Traces of powers of H for a multi-spin Ising model in a transverse field on an open chain of four sites

Each site has a spin ½ with Pauli matrices X, Y, Z, and a string is a product of these. From symmetries and four moments of the spectrum, bound the lowest eigenvalue E₀ of
  (a) H = −3Z₁Z₂Z₃ − 3Z₂Z₃Z₄ − X₁ − 2X₂ − 2X₃ − X₄
  (b) H = Z₁Z₂Z₃ + Z₂Z₃Z₄ − 3X₁ − 5X₂ − 5X₃ − 3X₄

Bounds are rounded outwards (lower ones down, upper ones up). Percentages come from the rounded numbers as printed.

(a) Let τ be the trace divided by 16, which picks out the constant term. Then τ(H) = 0 and τ(H²) = 9 + 9 + 1 + 4 + 4 + 1 = 28. The commuting pairs give
  2(−3Z₁Z₂Z₃)(−3Z₂Z₃Z₄) = 18Z₁Z₄
  2(−3Z₁Z₂Z₃)(−X₄) = 6Z₁Z₂Z₃X₄
  2(−3Z₂Z₃Z₄)(−X₁) = 6X₁Z₂Z₃Z₄
  2(−X₁)(−2X₂) = 4X₁X₂
  2(−X₁)(−2X₃) = 4X₁X₃
  2(−X₁)(−X₄) = 2X₁X₄
  2(−2X₂)(−2X₃) = 8X₂X₃
  2(−2X₂)(−X₄) = 4X₂X₄
  2(−2X₃)(−X₄) = 4X₃X₄
so H² = 28 + 18Z₁Z₄ + 6Z₁Z₂Z₃X₄ + 6X₁Z₂Z₃Z₄ + 4X₁X₂ + 4X₁X₃ + 2X₁X₄ + 8X₂X₃ + 4X₂X₄ + 4X₃X₄. Pairing equal strings, τ(H³) = 0 and τ(H⁴) = 28² + 18² + 6² + 6² + 4² + 4² + 2² + 8² + 4² + 4² = 1312.

By Samuelson's inequality, a value taken by a fraction w of a list is within √(variance·(1/w − 1)) of its mean. With w = 1/16, E₀ ≥ −√(28·15) = −2√105 ≥ −20.4940.

The string Y₁Y₂Y₃Y₄ anticommutes with every term, so −E₀ is a level of equal multiplicity, and E₀² fills at least 1/8 of the spectrum of H². For H², the variance is τ(H⁴) − τ(H²)². Here the mean is 28 and the variance is 1312 − 784 = 528. So E₀² ≤ 28 + √(528·7) = 28 + 4√231, and E₀ ≥ −9.4231.

The best mixed state proportional to (H − b)² has as its energy the lower root of τ(H²)x² − τ(H³)x − τ(H²)². From 28x² − 784 = 0, E₀ ≤ −2√7 ≤ −5.2915. To do better, start from the state with X₁ = X₂ = X₃ = X₄ = 1. With c = cos θ and s = sin θ, U = exp(iθG/2) has U†PU = cP + i·sPG if P anticommutes with G. Apply U in turn for
  G = Z₂Z₃Y₄, c₁ = 15/17, s₁ = 8/17
  G = Y₁Z₂Z₃, c₂ = 4/5, s₂ = 3/5
Only products of the fixed strings have nonzero means in the starting state, so ⟨Z₁Z₂Z₃⟩ = s₂ = 3/5, ⟨Z₂Z₃Z₄⟩ = s₁ = 8/17, ⟨X₁⟩ = c₂ = 4/5, ⟨X₂⟩ = ⟨X₃⟩ = c₁c₂ = 12/17, ⟨X₄⟩ = c₁ = 15/17. This gives ⟨H⟩ = −3·(3/5) − 3·(8/17) − 4/5 − 2·(12/17) − 2·(12/17) − 15/17 = −656/85 ≤ −7.7176.

Hence −9.4231 ≤ E₀ ≤ −7.7176, a gap of 22% of the trial energy's depth below the spectrum's mean (at 0). Numerically (uncertified) E₀ ≈ −8.0000, so the lower bound has 83% of the slack.

(b) Here τ(H²) = 1 + 1 + 9 + 25 + 25 + 9 = 70. The commuting pairs give
  2(Z₁Z₂Z₃)(Z₂Z₃Z₄) = 2Z₁Z₄
  2(Z₁Z₂Z₃)(−3X₄) = −6Z₁Z₂Z₃X₄
  2(Z₂Z₃Z₄)(−3X₁) = −6X₁Z₂Z₃Z₄
  2(−3X₁)(−5X₂) = 30X₁X₂
  2(−3X₁)(−5X₃) = 30X₁X₃
  2(−3X₁)(−3X₄) = 18X₁X₄
  2(−5X₂)(−5X₃) = 50X₂X₃
  2(−5X₂)(−3X₄) = 30X₂X₄
  2(−5X₃)(−3X₄) = 30X₃X₄
so H² = 70 + 2Z₁Z₄ − 6Z₁Z₂Z₃X₄ − 6X₁Z₂Z₃Z₄ + 30X₁X₂ + 30X₁X₃ + 18X₁X₄ + 50X₂X₃ + 30X₂X₄ + 30X₃X₄. Pairing equal strings, τ(H³) = 0 and τ(H⁴) = 70² + 2² + 6² + 6² + 30² + 30² + 18² + 50² + 30² + 30² = 11400.

With w = 1/16, E₀ ≥ −√(70·15) = −5√42 ≥ −32.4038.

The string Y₁Y₂Y₃Y₄ anticommutes with every term, so E₀² fills at least 1/8 of the spectrum of H². Here the mean is 70 and the variance is 11400 − 4900 = 6500. So E₀² ≤ 70 + √(6500·7) = 70 + 10√455, and E₀ ≥ −16.8318.

From 70x² − 4900 = 0, E₀ ≤ −√70 ≤ −8.3666. To do better, take the state with X₁ = X₂ = X₃ = X₄ = 1. Only products of the fixed strings have nonzero means, so ⟨Z₁Z₂Z₃⟩ = ⟨Z₂Z₃Z₄⟩ = 0. This gives ⟨H⟩ = −3 − 5 − 5 − 3 = −16.

Hence −16.8318 ≤ E₀ ≤ −16, a gap of 5.2% of the trial energy's depth below the spectrum's mean (at 0). Numerically E₀ ≈ −16.0772, so the lower bound has 91% of the slack.